# A lower bound that keeps the on-site repulsion, by freezing one spin at a time: H₇⁻ on a cubic lattice with spacing 0.85 Å

H₇⁻, on the sites (0,2,0), (0,2,1), (1,1,1), (1,2,1), (2,0,1), (2,1,1), (2,2,1) of a cubic lattice with spacing 0.85 Å. We keep all 8 electrons, in 7 atom-centred combinations of RHF/STO-6G orbitals. They are 1 = s(H1), 2 = s(H2), 3 = s(H3), 4 = s(H4), 5 = s(H5), 6 = s(H6), 7 = s(H7). Only the Coulomb integrals (pp|qq) are kept, and the mean field of the others is included in h.

H = Σ h_pq E_pq + ½ Σ (pq|rs) (E_pq E_rs − δ_qr E_ps), where E_pq = a†_p↑ a_q↑ + a†_p↓ a_q↓. It is defined by these rounded integrals, in units of 10 millihartree, with h_pq = h_qp and (pq|rs) = (qp|rs) = (rs|pq). Any others are zero.
h11 = −233, h22 = −250, h33 = −289, h44 = −294, h55 = −223, h66 = −275, h77 = −255, h12 = −29, h13 = −4, h14 = −8, h23 = −10, h24 = −34, h25 = 1, h26 = 3, h27 = 8, h34 = −32, h35 = −11, h36 = −32, h37 = 4, h45 = 4, h47 = −38, h56 = −35, h57 = 9, h67 = −38
(11|11) = 85, (11|22) = 48, (11|33) = 34, (11|44) = 40, (11|55) = 20, (11|66) = 24, (11|77) = 26, (22|22) = 92, (22|33) = 40, (22|44) = 52, (22|55) = 21, (22|66) = 26, (22|77) = 28, (33|33) = 94, (33|44) = 50, (33|55) = 40, (33|66) = 50, (33|77) = 36, (44|44) = 101, (44|55) = 25, (44|66) = 39, (44|77) = 52, (55|55) = 86, (55|66) = 51, (55|77) = 28, (66|66) = 101, (66|77) = 52, (77|77) = 92

Proved bounds are rounded outwards, gaps and percentages come from the printed bounds, and a number after “at most” is rounded up. Means, estimates and other approximate numbers below are rounded one at a time, so a list of them can miss its exact total in the last digit, and one that shows as zero may just be small.

The aim is to bound the lowest energy E of 8 electrons from below, by an argument whose matrices have only one row for each orbital. Write n1 = E_11, T12 = E_12 + E_21 and so on, and |A|² = A†A.

## A trial state

For an upper bound use a Gutzwiller state ψ. Start from the determinant with these molecular orbitals, given as unnormalized combinations of orbitals 1 to 7:
two electrons in each of (50, 24, −10, 3, 4, −1, 0), (−5, 24, 50, 35, 3, 6, −1), (4, −9, 8, −15, 50, 29, −2) and (2, −8, −8, 17, −6, 22, 50)
Expand it in occupations of the original orbitals, and multiply each term by g_p for every doubly occupied p, with g = (0.55, 0.85, 0.65, 0.85, 0.65, 0.9, 0.8).
Summing exactly over its 1225 determinants gives, for the occupations and the main hops,
⟨n1⟩ ≈ 1.34, ⟨n2⟩ ≈ 0.94, ⟨n3⟩ ≈ 1.20, ⟨n4⟩ ≈ 0.97, ⟨n5⟩ ≈ 1.22, ⟨n6⟩ ≈ 0.92, ⟨n7⟩ ≈ 1.41, ⟨T12⟩ ≈ 1.46, ⟨T14⟩ ≈ −0.09, ⟨T23⟩ ≈ 0.61, ⟨T24⟩ ≈ 0.92, ⟨T27⟩ ≈ −0.49, ⟨T34⟩ ≈ 1.21, ⟨T35⟩ ≈ 0.58, ⟨T36⟩ ≈ 0.37, ⟨T47⟩ ≈ 0.95, ⟨T56⟩ ≈ 1.47, ⟨T57⟩ ≈ −0.55, ⟨T67⟩ ≈ 1.15
The one-electron part of H has the mean −2343.196 and the repulsion 1122.963, both rounded up, so E ≤ −1220.23.

## Dropping the fluctuations

Measure the charges from round values near their means, δn = n − (1.4, 0.9, 1.2, 1, 1.2, 0.9, 1.4), and let W = ½ Σ (pp|qq) δn_p δn_q, summed over all p and q. Then
H − W = −1426.765 + 49.5 n1 + 41.8 n2 + 53.8 n3 + 57.2 n4 + 42.2 n5 + 55.4 n6 + 65 n7 − 29 T12 − 4 T13 − 8 T14 − 10 T23 − 34 T24 + T25 + 3 T26 + 8 T27 − 32 T34 − 11 T35 − 32 T36 + 4 T37 + 4 T45 − 38 T47 − 35 T56 + 9 T57 − 38 T67
Call the matrix of this one-electron operator F. Its eigenvalues, rounded down and checked exactly, are −23.46, 1.92, 29.93, 57.62, 72.51, 89.88 and 136.46. The Coulomb matrix (pp|qq) is positive definite, so dropping W and filling the lowest levels gives Onsager's bound, E ≥ −1426.765 − 2·23.46 + 2·1.92 + 2·29.93 + 2·57.62 = −1294.745.

That is about 74.52 below the upper bound, and ⟨W⟩ in ψ accounts for 66.29 of it, because hopping keeps the charges fluctuating:
⟨δn1²⟩ ≈ 0.33, ⟨δn2²⟩ ≈ 0.41, ⟨δn3²⟩ ≈ 0.37, ⟨δn4²⟩ ≈ 0.44, ⟨δn5²⟩ ≈ 0.37, ⟨δn6²⟩ ≈ 0.43, ⟨δn7²⟩ ≈ 0.37

## How much on-site repulsion can be kept

The next argument can handle on-site terms ½ u_p δn_p², so take as much of them out of W as leaves the rest a sum of squares. Then Σ u_p c_p² can't exceed Σ (pp|qq) c_p c_q for any charges c that add up to zero. The tightest limits from moving one charge between two orbitals, along with the tightest for each orbital, are
u1 + u2 ≤ 81, u2 + u4 ≤ 89, u3 + u4 ≤ 95, u4 + u7 ≤ 89, u5 + u6 ≤ 85, u6 + u7 ≤ 89
W is smallest on a pattern of charges near c = (−1, 2, 2, −4, 1, −4, 4), which gives the limit u1 + 4 u2 + 4 u3 + 16 u4 + u5 + 16 u6 + 16 u7 ≤ 1831.
Each unit of u_p gains about ½ ⟨δn_p²⟩, and the estimates here use unrounded values. Equal values can go up to about 31.3, for an estimated gain of 42.7. By this estimate, it is better to spend where the fluctuation is largest for its coefficient in these limits. Within the limits from every possible c, we maximize a weighted sum of the √(u_p + ū), where ū is the limit for equal values. We try weighting by the fluctuations, and then by how fast each u_p raises the next argument's bound, and keep the u with the higher bound. Tuning numerically gives
u = (30, 40, 39, 25, 48, 29, 31), with an estimated gain of 46.9.
With these values, the rest of W is smallest on a pattern of charges near c = (1, −2, −2, 2, 2, 0, −1), which gives the limit u1 + 4 u2 + 4 u3 + 4 u4 + 4 u5 + u7 ≤ 681.
The δn add up to zero, so eliminate δn7 from W′ = W − ½ Σ u_p δn_p² and complete the square in each of the others in turn. The weights are about 32, 4.9, 9.7, 3.4, 0.92 and 0.57, all positive, so W′ ≥ 0, and dropping it leaves a Hubbard model.

## Freezing one spin at a time

Let z_p = n_p − 1 and s_pσ = 2 a†_pσ a_pσ − 1, which is ±1. Then ½ u_p z_p² = Δ_p (1 + s_p↑ s_p↓), with Δ = u/4. Following Langer and Mattis, give half of this interaction to each spin. The up electrons then move in a potential ±Δ_p that the down electrons set:
K↑ = Σ M_pq (a†_p↑ a_q↑ − ½ δ_pq), with M_pq = f_pq + δ_pq Δ_p s_p↓,
and likewise for K↓. Off the diagonal, f = F. On it, f_pp = F_pp − u_p z̄_p − μ − v_p, where z̄ = z − δn is roughly the mean of z, and μ is a chemical potential, which is tuned, and usually puts zero between the filled and empty eigenvalues of f, or near a half-filled one. The terms v_p z_p are held back to cancel ones that the squares will produce, so v is adjusted to match those, both before and after the squares are rounded. Take
Δ = (7.5, 10, 9.75, 6.25, 12, 7.25, 7.75)
z̄ = (0.4, −0.1, 0.2, 0, 0.2, −0.1, 0.4)
μ = 61
v = (−3.4, −0.4, −2.1, 0.1, −3.9, 0.8, −2.6)
Then f has the diagonal (−20.1, −14.8, −12.9, −3.9, −24.5, −3.5, −5.8). The constant gains tr F + Σ Δ + ½ Σ u z̄² + μ Σ z, and becomes −1426.765 + 364.9 + 60.5 + 6.965 + 61 = −933.4. So
H ≥ K↑ + K↓ − 933.4 − 3.4 z1 − 0.4 z2 − 2.1 z3 + 0.1 z4 − 3.9 z5 + 0.8 z6 − 2.6 z7

For two vectors χ and φ, let C = Σ χ_p a_p↑ and B = Σ (Mφ)_p a_p↑. The s_p↓ commute with every a_q↑, so B†B + BB† is just |Mφ|², and the terms with six fermion operators cancel between these two squares:
|wC + B|² + |wC† − B†|² = w² |χ|² + |Mφ|² + w ([C†, B] + [B†, C])
If the χ and φ run over dual bases, the commutators add up to 4K↑. Since s² = 1, |Mφ|² = φ·Qφ + 2 Σ Δ_p φ_p (fφ)_p s_p↓, where Q = f² + Δ². So, dividing by 4w and adding the two spins,
K↑ + K↓ ≥ −Σ (w |χ|² + φ·Qφ/w)/2 − Σ r_p z_p, with r_p = Δ_p Σ φ_p (fφ)_p/w,
where the unlabelled sums run over the basis, and each member has its own w > 0. Call the first sum the cost. The lower triangle of Q, rounded, is
1: 1381
2: 1324, 2490
3: 678, 1406, 2562
4: 1306, 888, 714, 3758
5: −17, −98, 1429, −138, 2188
6: 41, −74, 728, 2226, 993, 3767
7: 56, 982, 2178, 5, 869, −66, 3143

## Choosing the basis

The simplest choice makes χ = φ each orbital in turn, with w = √Q_pp. The cost is then about 37.2 + 49.9 + 50.6 + 61.3 + 46.8 + 61.4 + 56.1 = 363.3, which would give about −1296.7 if the terms in z still cancelled. That wastes the off-diagonal part of Q. Replacing the basis vector φ⁽ᵏ⁾ by φ⁽ᵏ⁾ − x φ⁽ʲ⁾, and χ⁽ʲ⁾ by χ⁽ʲ⁾ + x χ⁽ᵏ⁾, keeps the bases dual. To second order it is best at x = Q_jk/(w_j (w_j + w_k)), where it gains Q_jk²/(2 w_j w_k (w_j + w_k)). These are the pairs with a Q_jk that is not rounded to zero, or the twelve largest if there are more, worked out from the unrounded Q.

| j, k | x | estimated gain |
| --- | --- | --- |
| 1, 2 | 0.41 | 5.43 |
| 1, 4 | 0.36 | 3.80 |
| 2, 3 | 0.28 | 3.89 |
| 2, 4 | 0.16 | 1.16 |
| 2, 7 | 0.19 | 1.63 |
| 3, 4 | 0.13 | 0.73 |
| 3, 5 | 0.29 | 4.43 |
| 3, 6 | 0.13 | 0.76 |
| 3, 7 | 0.40 | 7.84 |
| 4, 6 | 0.30 | 5.37 |
| 5, 6 | 0.20 | 1.59 |
| 5, 7 | 0.18 | 1.40 |

No basis can bring the cost below the trace of √Q, which is about 314.8. That is reached when Σ w χχᵀ = √Q, so take the χ from completing squares in √Q, which to first order gives the x above. We choose the basis before the last adjustment of v, and so with a Q slightly different from the one shown. The dual vectors φ form a triangular matrix. Round it to one decimal, move entries below its diagonal by 0.1 where that lowers the cost, and drop those that gain almost nothing. The χ are then the exact duals of the φ, and are shown rounded. Each w is near √(φ·Qφ/|χ|²), and each cost (w |χ|² + φ·Qφ/w)/2 is rounded up.

| φ | χ | φ·Qφ | w | cost |
| --- | --- | --- | --- | --- |
| (1, 0, 0, 0, 0, 0, 0) | (1, 0.5, 0.25, 0.475, 0.028, −0.104, −0.117) | 1381.3 | 30 | 46.48 |
| (−0.5, 1, 0, 0, 0, 0, 0) | (0, 1, 0.3, −0.07, −0.143, 0.022, 0.222) | 1511.3 | 36 | 41.97 |
| (−0.1, −0.3, 1, 0, 0, 0, 0) | (0, 0, 1, 0.1, 0.49, 0.197, 0.631) | 1901 | 34 | 56.64 |
| (−0.5, 0.1, −0.1, 1, 0, 0, 0) | (0, 0, 0, 1, −0.1, 0.47, −0.037) | 2790 | 48 | 58.64 |
| (−0.1, 0.3, −0.5, 0.1, 1, 0, 0) | (0, 0, 0, 0, 1, 0.3, −0.13) | 1114 | 32 | 35.12 |
| (0.4, −0.1, 0, −0.5, −0.3, 1, 0) | (0, 0, 0, 0, 0, 1, −0.1) | 1792 | 42 | 42.55 |
| (0.3, 0, −0.7, 0, 0.1, 0.1, 1) | (0, 0, 0, 0, 0, 0, 1) | 1162 | 34 | 34.09 |

They give r ≈ (−3.33, −0.39, −2.06, 0.12, −3.93, 0.74, −2.62). Since |z_p| ≤ 1, what is left of Σ (v_p − r_p) z_p is at least −0.25. Hence
E ≥ −933.4 − 46.48 − 41.97 − 56.64 − 58.64 − 35.12 − 42.55 − 34.09 − 0.25 = −1249.14
which closes 61% of the gap between Onsager's bound and the upper bound.

## Where the slack is

The lower bound is at most 28.91 below the upper bound. Evaluating each nonnegative part in ψ shows where that slack lies.

| part | slack |
| --- | --- |
| W′, the repulsion that was dropped | 19.39 |
| the squares of the first row | 0.96 |
| the squares of the second row | 0.87 |
| the squares of the third row | 1.28 |
| the squares of the fourth row | 1.09 |
| the squares of the fifth row | 1.49 |
| the squares of the sixth row | 1.25 |
| the squares of the seventh row | 2.32 |
| rounding, and the leftover terms in z | 0.26 |

## Result

So −1249.14 ≤ E ≤ −1220.23 is proved for this Hamiltonian. The window is 28.91 wide (about 289 millihartree). Diagonalizing in floating point gives E ≈ −1222.58, which isn't part of the proof.

# The same method for H₇⁻ on a cubic lattice with spacing 1.05 Å

H₇⁻, on the sites (0,2,0), (0,2,1), (1,1,1), (1,2,1), (2,0,1), (2,1,1), (2,2,1) of a cubic lattice with spacing 1.05 Å. We keep all 8 electrons, in 7 atom-centred combinations of RHF/STO-6G orbitals. They are 1 = s(H1), 2 = s(H2), 3 = s(H3), 4 = s(H4), 5 = s(H5), 6 = s(H6), 7 = s(H7). Only the Coulomb integrals (pp|qq) are kept, and the mean field of the others is included in h.

H = Σ h_pq E_pq + ½ Σ (pq|rs) (E_pq E_rs − δ_qr E_ps), where E_pq = a†_p↑ a_q↑ + a†_p↓ a_q↓. It is defined by these rounded integrals, in units of 10 millihartree, with h_pq = h_qp and (pq|rs) = (qp|rs) = (rs|pq). Any others are zero.
h11 = −206, h22 = −225, h33 = −256, h44 = −263, h55 = −200, h66 = −247, h77 = −231, h12 = −22, h13 = −3, h14 = −6, h23 = −6, h24 = −24, h26 = 2, h27 = 5, h34 = −23, h35 = −7, h36 = −23, h37 = 2, h45 = 2, h47 = −27, h56 = −25, h57 = 6, h67 = −27
(11|11) = 83, (11|22) = 43, (11|33) = 28, (11|44) = 34, (11|55) = 16, (11|66) = 20, (11|77) = 22, (22|22) = 88, (22|33) = 34, (22|44) = 45, (22|55) = 17, (22|66) = 21, (22|77) = 24, (33|33) = 88, (33|44) = 44, (33|55) = 34, (33|66) = 44, (33|77) = 32, (44|44) = 93, (44|55) = 21, (44|66) = 33, (44|77) = 45, (55|55) = 83, (55|66) = 44, (55|77) = 24, (66|66) = 93, (66|77) = 45, (77|77) = 88

The aim is to bound the lowest energy E of 8 electrons from below, by an argument whose matrices have only one row for each orbital.

## A trial state

For an upper bound use a Gutzwiller state ψ. Start from the determinant with these molecular orbitals, given as unnormalized combinations of orbitals 1 to 7:
two electrons in each of (50, 26, −8, 5, 3, −1, 0), (−6, 20, 50, 34, 3, 4, 0), (3, −6, 7, −13, 50, 27, −1) and (2, −7, −8, 15, −7, 23, 50)
Expand it in occupations of the original orbitals, and multiply each term by g_p for every doubly occupied p, with g = (0.45, 0.85, 0.55, 0.8, 0.55, 0.85, 0.75).
Summing exactly over its 1225 determinants gives, for the occupations and the main hops,
⟨n1⟩ ≈ 1.23, ⟨n2⟩ ≈ 0.98, ⟨n3⟩ ≈ 1.18, ⟨n4⟩ ≈ 0.99, ⟨n5⟩ ≈ 1.25, ⟨n6⟩ ≈ 0.96, ⟨n7⟩ ≈ 1.42, ⟨T12⟩ ≈ 1.50, ⟨T14⟩ ≈ −0.10, ⟨T23⟩ ≈ 0.48, ⟨T24⟩ ≈ 0.88, ⟨T27⟩ ≈ −0.42, ⟨T34⟩ ≈ 1.28, ⟨T35⟩ ≈ 0.56, ⟨T36⟩ ≈ 0.26, ⟨T47⟩ ≈ 0.87, ⟨T56⟩ ≈ 1.43, ⟨T57⟩ ≈ −0.60, ⟨T67⟩ ≈ 1.21
The one-electron part of H has the mean −2042.96 and the repulsion 976.04, both rounded up, so E ≤ −1066.92.

## Dropping the fluctuations

Measure the charges from round values near their means, δn = n − (1.2, 1, 1.2, 1, 1.2, 1, 1.4), and let W = ½ Σ (pp|qq) δn_p δn_q, summed over all p and q. Then
H − W = −1269.28 + 32.7 n1 + 31.4 n2 + 46.8 n3 + 43.3 n4 + 33.7 n5 + 46.1 n6 + 55.8 n7 − 22 T12 − 3 T13 − 6 T14 − 6 T23 − 24 T24 + 2 T26 + 5 T27 − 23 T34 − 7 T35 − 23 T36 + 2 T37 + 2 T45 − 27 T47 − 25 T56 + 6 T57 − 27 T67
Its eigenvalues, rounded down and checked exactly, are −12.9, 4.59, 26.05, 45.86, 55.12, 67.31 and 103.74. The Coulomb matrix (pp|qq) is positive definite, so dropping W and filling the lowest levels gives Onsager's bound, E ≥ −1269.28 − 2·12.9 + 2·4.59 + 2·26.05 + 2·45.86 = −1142.08.

That is about 75.16 below the upper bound, and ⟨W⟩ in ψ accounts for 61.90 of it, because hopping keeps the charges fluctuating:
⟨δn1²⟩ ≈ 0.30, ⟨δn2²⟩ ≈ 0.38, ⟨δn3²⟩ ≈ 0.33, ⟨δn4²⟩ ≈ 0.41, ⟨δn5²⟩ ≈ 0.34, ⟨δn6²⟩ ≈ 0.41, ⟨δn7²⟩ ≈ 0.36

## How much on-site repulsion can be kept

The next argument can handle on-site terms ½ u_p δn_p², so take as much of them out of W as leaves the rest a sum of squares. Then Σ u_p c_p² can't exceed Σ (pp|qq) c_p c_q for any charges c that add up to zero. The tightest limits from moving one charge between two orbitals, along with the tightest for each orbital, are
u1 + u2 ≤ 85, u2 + u4 ≤ 91, u3 + u4 ≤ 93, u4 + u7 ≤ 91, u5 + u6 ≤ 88, u6 + u7 ≤ 91
W is smallest on a pattern of charges near c = (0, 0, −1, 1, 0, 1, −1), which gives the limit u3 + u4 + u6 + u7 ≤ 136.
Equal values can go up to about 33.3, for an estimated gain of 42.1. Tuning numerically gives
u = (35, 41, 39, 28, 51, 30, 35), with an estimated gain of 46.3.
With these values, the rest of W is smallest on a pattern of charges near c = (2, −3, −2, 3, 1, 1, −2), which gives the limit 4 u1 + 9 u2 + 4 u3 + 9 u4 + u5 + u6 + 4 u7 ≤ 1147.
The δn add up to zero, so eliminate δn7 from W′ = W − ½ Σ u_p δn_p² and complete the square in each of the others in turn. The weights are about 29, 4.1, 9.3, 2.4, 0.96 and 0.53, all positive, so W′ ≥ 0, and dropping it leaves a Hubbard model.

## Freezing one spin at a time

Take
Δ = (8.75, 10.25, 9.75, 7, 12.75, 7.5, 8.75)
z̄ = (0.2, 0, 0.2, 0, 0.2, 0, 0.4)
μ = 47
v = (−4.1, −0.8, −1.8, 0.3, −4.8, 1, −1.8)
Then f has the diagonal (−17.2, −14.8, −6.2, −4, −18.7, −1.9, −3.4). The constant gains tr F + Σ Δ + ½ Σ u z̄² + μ Σ z, and becomes −1269.28 + 289.8 + 64.75 + 5.3 + 47 = −862.43. So
H ≥ K↑ + K↓ − 862.43 − 4.1 z1 − 0.8 z2 − 1.8 z3 + 0.3 z4 − 4.8 z5 + z6 − 1.8 z7

The lower triangle of Q, rounded, is
1: 901
2: 866, 1449
3: 340, 708, 1290
4: 724, 586, 329, 1939
5: 9, −26, 715, −46, 1226
6: 25, −30, 295, 1160, 514, 1947
7: 46, 491, 1151, 46, 474, −43, 1611

## Choosing the basis

The simplest choice makes χ = φ each orbital in turn, with w = √Q_pp. The cost is then about 30.0 + 38.1 + 35.9 + 44.0 + 35.0 + 44.1 + 40.1 = 267.2, which would give about −1129.6 if the terms in z still cancelled. That wastes the off-diagonal part of Q. These are the pairs with a Q_jk that is not rounded to zero, or the twelve largest if there are more, worked out from the unrounded Q.

| j, k | x | estimated gain |
| --- | --- | --- |
| 1, 2 | 0.42 | 4.82 |
| 1, 3 | 0.17 | 0.81 |
| 1, 4 | 0.33 | 2.68 |
| 2, 3 | 0.25 | 2.48 |
| 2, 4 | 0.19 | 1.25 |
| 2, 7 | 0.16 | 1.01 |
| 3, 4 | 0.11 | 0.43 |
| 3, 5 | 0.28 | 2.87 |
| 3, 7 | 0.42 | 6.04 |
| 4, 6 | 0.30 | 3.93 |
| 5, 6 | 0.19 | 1.08 |
| 5, 7 | 0.18 | 1.07 |

No basis can bring the cost below the trace of √Q, which is about 233.1. That is reached when Σ w χχᵀ = √Q, so take the χ from completing squares in √Q, which to first order gives the x above.

| φ | χ | φ·Qφ | w | cost |
| --- | --- | --- | --- | --- |
| (1, 0, 0, 0, 0, 0, 0) | (1, 0.6, 0.18, 0.4, 0.01, −0.1, −0.08) | 901.4 | 24 | 37.61 |
| (−0.6, 1, 0, 0, 0, 0, 0) | (0, 1, 0.3, 0, −0.08, −0.024, 0.282) | 734.4 | 25 | 29.4 |
| (0, −0.3, 1, 0, 0, 0, 0) | (0, 0, 1, 0, 0.4, 0.12, 0.588) | 995 | 26 | 38.9 |
| (−0.4, 0, 0, 1, 0, 0, 0) | (0, 0, 0, 1, −0.1, 0.47, 0.053) | 1504 | 35 | 43.08 |
| (−0.1, 0.2, −0.4, 0.1, 1, 0, 0) | (0, 0, 0, 0, 1, 0.3, −0.03) | 787 | 27 | 29.31 |
| (0.3, 0, 0, −0.5, −0.3, 1, 0) | (0, 0, 0, 0, 0, 1, −0.1) | 937 | 30 | 30.77 |
| (0.3, −0.1, −0.6, −0.1, 0, 0.1, 1) | (0, 0, 0, 0, 0, 0, 1) | 602.2 | 25 | 24.55 |

They give r ≈ (−4.086, −0.778, −1.803, 0.239, −4.814, 0.992, −1.785). Since |z_p| ≤ 1, what is left of Σ (v_p − r_p) z_p is at least −0.14. Hence
E ≥ −862.43 − 37.61 − 29.4 − 38.9 − 43.08 − 29.31 − 30.77 − 24.55 − 0.14 = −1096.19
which closes 61% of the gap between Onsager's bound and the upper bound.

## Where the slack is

The lower bound is at most 29.27 below the upper bound.

| part | slack |
| --- | --- |
| W′, the repulsion that was dropped | 15.64 |
| the squares of the first row | 1.36 |
| the squares of the second row | 1.58 |
| the squares of the third row | 1.84 |
| the squares of the fourth row | 1.13 |
| the squares of the fifth row | 1.81 |
| the squares of the sixth row | 1.89 |
| the squares of the seventh row | 3.85 |
| rounding, and the leftover terms in z | 0.17 |

## Result

So −1096.19 ≤ E ≤ −1066.92 is proved for this Hamiltonian. The window is 29.27 wide (about 293 millihartree). Diagonalizing in floating point gives E ≈ −1069.68, which isn't part of the proof.

# The same method for H₇⁻ on a cubic lattice with spacing 1.60 Å

H₇⁻, on the sites (0,2,0), (0,2,1), (1,1,1), (1,2,1), (2,0,1), (2,1,1), (2,2,1) of a cubic lattice with spacing 1.60 Å. We keep all 8 electrons, in 7 atom-centred combinations of RHF/STO-6G orbitals. They are 1 = s(H1), 2 = s(H2), 3 = s(H3), 4 = s(H4), 5 = s(H5), 6 = s(H6), 7 = s(H7). Only the Coulomb integrals (pp|qq) are kept, and the mean field of the others is included in h.

H = Σ h_pq E_pq + ½ Σ (pq|rs) (E_pq E_rs − δ_qr E_ps), where E_pq = a†_p↑ a_q↑ + a†_p↓ a_q↓. It is defined by these rounded integrals, in units of 10 millihartree, with h_pq = h_qp and (pq|rs) = (qp|rs) = (rs|pq). Any others are zero.
h11 = −159, h22 = −176, h33 = −197, h44 = −203, h55 = −156, h66 = −193, h77 = −181, h12 = −10, h13 = −1, h14 = −2, h23 = −2, h24 = −11, h27 = 2, h34 = −10, h35 = −2, h36 = −10, h45 = 1, h47 = −11, h56 = −11, h57 = 2, h67 = −11
(11|11) = 79, (11|22) = 32, (11|33) = 19, (11|44) = 23, (11|55) = 11, (11|66) = 13, (11|77) = 15, (22|22) = 81, (22|33) = 23, (22|44) = 32, (22|55) = 12, (22|66) = 15, (22|77) = 16, (33|33) = 81, (33|44) = 32, (33|55) = 23, (33|66) = 32, (33|77) = 23, (44|44) = 82, (44|55) = 15, (44|66) = 23, (44|77) = 32, (55|55) = 79, (55|66) = 32, (55|77) = 16, (66|66) = 82, (66|77) = 32, (77|77) = 81

The aim is to bound the lowest energy E of 8 electrons from below, by an argument whose matrices have only one row for each orbital.

## A trial state

For an upper bound use a Gutzwiller state ψ. Start from the determinant with these molecular orbitals, given as unnormalized combinations of orbitals 1 to 7:
two electrons in each of (20, 10, −1, 3, 0, 0, 0), (−3, 5, 20, 12, 0, 1, 1), (1, −1, 2, −4, 20, 9, 0) and (1, −1, −4, 5, −3, 9, 20)
Expand it in occupations of the original orbitals, and multiply each term by g_p for every doubly occupied p, with g = (0.2, 0.65, 0.25, 0.55, 0.3, 0.6, 0.45).
Summing exactly over its 1225 determinants gives, for the occupations and the main hops,
⟨n1⟩ ≈ 1.07, ⟨n2⟩ ≈ 1.05, ⟨n3⟩ ≈ 1.12, ⟨n4⟩ ≈ 1.07, ⟨n5⟩ ≈ 1.25, ⟨n6⟩ ≈ 1.07, ⟨n7⟩ ≈ 1.38, ⟨T12⟩ ≈ 1.20, ⟨T24⟩ ≈ 0.68, ⟨T34⟩ ≈ 1.09, ⟨T36⟩ ≈ 0.08, ⟨T47⟩ ≈ 0.69, ⟨T56⟩ ≈ 1.20, ⟨T67⟩ ≈ 1.15
The one-electron part of H has the mean −1510.267 and the repulsion 703.214, both rounded up, so E ≤ −807.05.

## Dropping the fluctuations

Measure the charges from round values near their means, δn = n − (1.1, 1, 1.1, 1.1, 1.2, 1.1, 1.4), and let W = ½ Σ (pp|qq) δn_p δn_q, summed over all p and q. Then
H − W = −984.48 + 15.1 n1 + 13.5 n2 + 25.7 n3 + 26.8 n4 + 22.8 n5 + 29.2 n6 + 39.3 n7 − 10 T12 − T13 − 2 T14 − 2 T23 − 11 T24 + 2 T27 − 10 T34 − 2 T35 − 10 T36 + T45 − 11 T47 − 11 T56 + 2 T57 − 11 T67
Its eigenvalues, rounded down and checked exactly, are −1.49, 8.52, 18.19, 24.64, 31.53, 36.23 and 54.74. The Coulomb matrix (pp|qq) is positive definite, so dropping W and filling the lowest levels gives Onsager's bound, E ≥ −984.48 − 2·1.49 + 2·8.52 + 2·18.19 + 2·24.64 = −884.76.

That is about 77.71 below the upper bound, and ⟨W⟩ in ψ accounts for 43.57 of it, because hopping keeps the charges fluctuating:
⟨δn1²⟩ ≈ 0.14, ⟨δn2²⟩ ≈ 0.21, ⟨δn3²⟩ ≈ 0.18, ⟨δn4²⟩ ≈ 0.28, ⟨δn5²⟩ ≈ 0.24, ⟨δn6²⟩ ≈ 0.29, ⟨δn7²⟩ ≈ 0.30

## How much on-site repulsion can be kept

The next argument can handle on-site terms ½ u_p δn_p², so take as much of them out of W as leaves the rest a sum of squares. Then Σ u_p c_p² can't exceed Σ (pp|qq) c_p c_q for any charges c that add up to zero. The tightest limits from moving one charge between two orbitals, along with the tightest for each orbital, are
u1 + u2 ≤ 96, u2 + u4 ≤ 99, u3 + u4 ≤ 99, u3 + u6 ≤ 99, u4 + u7 ≤ 99, u5 + u6 ≤ 97
W is smallest on a pattern of charges near c = (1, −1, −2, 3, −1, 3, −3), which gives the limit u1 + u2 + 4 u3 + 9 u4 + u5 + 9 u6 + 9 u7 ≤ 1338.
Equal values can go up to about 39.0, for an estimated gain of 32.1. Tuning numerically gives
u = (37, 48, 48, 29, 59, 31, 47), with an estimated gain of 34.7.
With these values, the rest of W is smallest on a pattern of charges near c = (0, −1, −2, 1, 4, −2, 0), which gives the limit u2 + 4 u3 + u4 + 16 u5 + 4 u6 ≤ 1347.
The δn add up to zero, so eliminate δn7 from W′ = W − ½ Σ u_p δn_p² and complete the square in each of the others in turn. The weights are about 23, 4.2, 5.5, 4.0, 0.76 and 0.73, all positive, so W′ ≥ 0, and dropping it leaves a Hubbard model.

## Freezing one spin at a time

Take
Δ = (9.25, 12, 12, 7.25, 14.75, 7.75, 11.75)
z̄ = (0.1, 0, 0.1, 0.1, 0.2, 0.1, 0.4)
μ = 26
v = (−4.8, −3.1, −1.6, 0.2, −5.2, 0.7, −2.3)
Then f has the diagonal (−9.8, −9.4, −3.5, −2.3, −9.8, −0.6, −3.2). The constant gains tr F + Σ Δ + ½ Σ u z̄² + μ Σ z, and becomes −984.48 + 172.4 + 74.75 + 5.665 + 26 = −705.665. So
H ≥ K↑ + K↓ − 705.665 − 4.8 z1 − 3.1 z2 − 1.6 z3 + 0.2 z4 − 5.2 z5 + 0.7 z6 − 2.3 z7

The lower triangle of Q, rounded, is
1: 287
2: 216, 461
3: 53, 146, 365
4: 144, 147, 80, 405
5: 0, −3, 127, −14, 444
6: 10, −2, 63, 210, 112, 402
7: 2, 96, 212, 41, 84, 20, 398

## Choosing the basis

The simplest choice makes χ = φ each orbital in turn, with w = √Q_pp. The cost is then about 16.9 + 21.5 + 19.1 + 20.1 + 21.1 + 20.1 + 20.0 = 138.8, which would give about −844.5 if the terms in z still cancelled. That wastes the off-diagonal part of Q. These are the pairs with a Q_jk that is not rounded to zero, or the twelve largest if there are more, worked out from the unrounded Q.

| j, k | x | estimated gain |
| --- | --- | --- |
| 1, 2 | 0.33 | 1.67 |
| 1, 4 | 0.23 | 0.82 |
| 2, 3 | 0.17 | 0.64 |
| 2, 4 | 0.16 | 0.60 |
| 2, 7 | 0.11 | 0.26 |
| 3, 4 | 0.11 | 0.21 |
| 3, 5 | 0.16 | 0.50 |
| 3, 6 | 0.08 | 0.13 |
| 3, 7 | 0.28 | 1.51 |
| 4, 6 | 0.26 | 1.36 |
| 5, 6 | 0.13 | 0.36 |
| 5, 7 | 0.10 | 0.20 |

No basis can bring the cost below the trace of √Q, which is about 130.2. That is reached when Σ w χχᵀ = √Q, so take the χ from completing squares in √Q, which to first order gives the x above.

| φ | χ | φ·Qφ | w | cost |
| --- | --- | --- | --- | --- |
| (1, 0, 0, 0, 0, 0, 0) | (1, 0.4, 0.08, 0.25, −0.01, 0.03, −0.04) | 286.6 | 15 | 18.79 |
| (−0.4, 1, 0, 0, 0, 0, 0) | (0, 1, 0.2, 0.12, 0.03, −0.06, 0.16) | 334.4 | 18 | 19.05 |
| (0, −0.2, 1, 0, 0, 0, 0) | (0, 0, 1, 0.1, 0.19, 0.07, 0.3) | 325.4 | 17 | 19.27 |
| (−0.2, −0.1, −0.1, 1, 0, 0, 0) | (0, 0, 0, 1, −0.1, 0.28, 0) | 335 | 18 | 19.11 |
| (0, 0, −0.2, 0.1, 1, 0, 0) | (0, 0, 0, 0, 1, 0.2, 0) | 406 | 20 | 20.55 |
| (0, 0.1, 0, −0.3, −0.2, 1, 0) | (0, 0, 0, 0, 0, 1, 0) | 279.5 | 17 | 16.73 |
| (0.1, −0.1, −0.3, 0, 0, 0, 1) | (0, 0, 0, 0, 0, 0, 1) | 294 | 17 | 17.15 |

They give r ≈ (−4.89, −3.07, −1.54, 0.26, −5.24, 0.73, −2.35). Since |z_p| ≤ 1, what is left of Σ (v_p − r_p) z_p is at least −0.36. Hence
E ≥ −705.665 − 18.79 − 19.05 − 19.27 − 19.11 − 20.55 − 16.73 − 17.15 − 0.36 = −836.675
which closes 62% of the gap between Onsager's bound and the upper bound.

## Where the slack is

The lower bound is at most 29.63 below the upper bound.

| part | slack |
| --- | --- |
| W′, the repulsion that was dropped | 8.85 |
| the squares of the first row | 2.16 |
| the squares of the second row | 2.50 |
| the squares of the third row | 2.45 |
| the squares of the fourth row | 2.09 |
| the squares of the fifth row | 3.14 |
| the squares of the sixth row | 2.70 |
| the squares of the seventh row | 5.31 |
| rounding, and the leftover terms in z | 0.42 |
| rounding of the total and of the rows above | 0.01 |

## Result

So, rounding outwards, −836.68 ≤ E ≤ −807.05 is proved for this Hamiltonian. The window is 29.63 wide (about 296 millihartree). Diagonalizing in floating point gives E ≈ −809.73, which isn't part of the proof.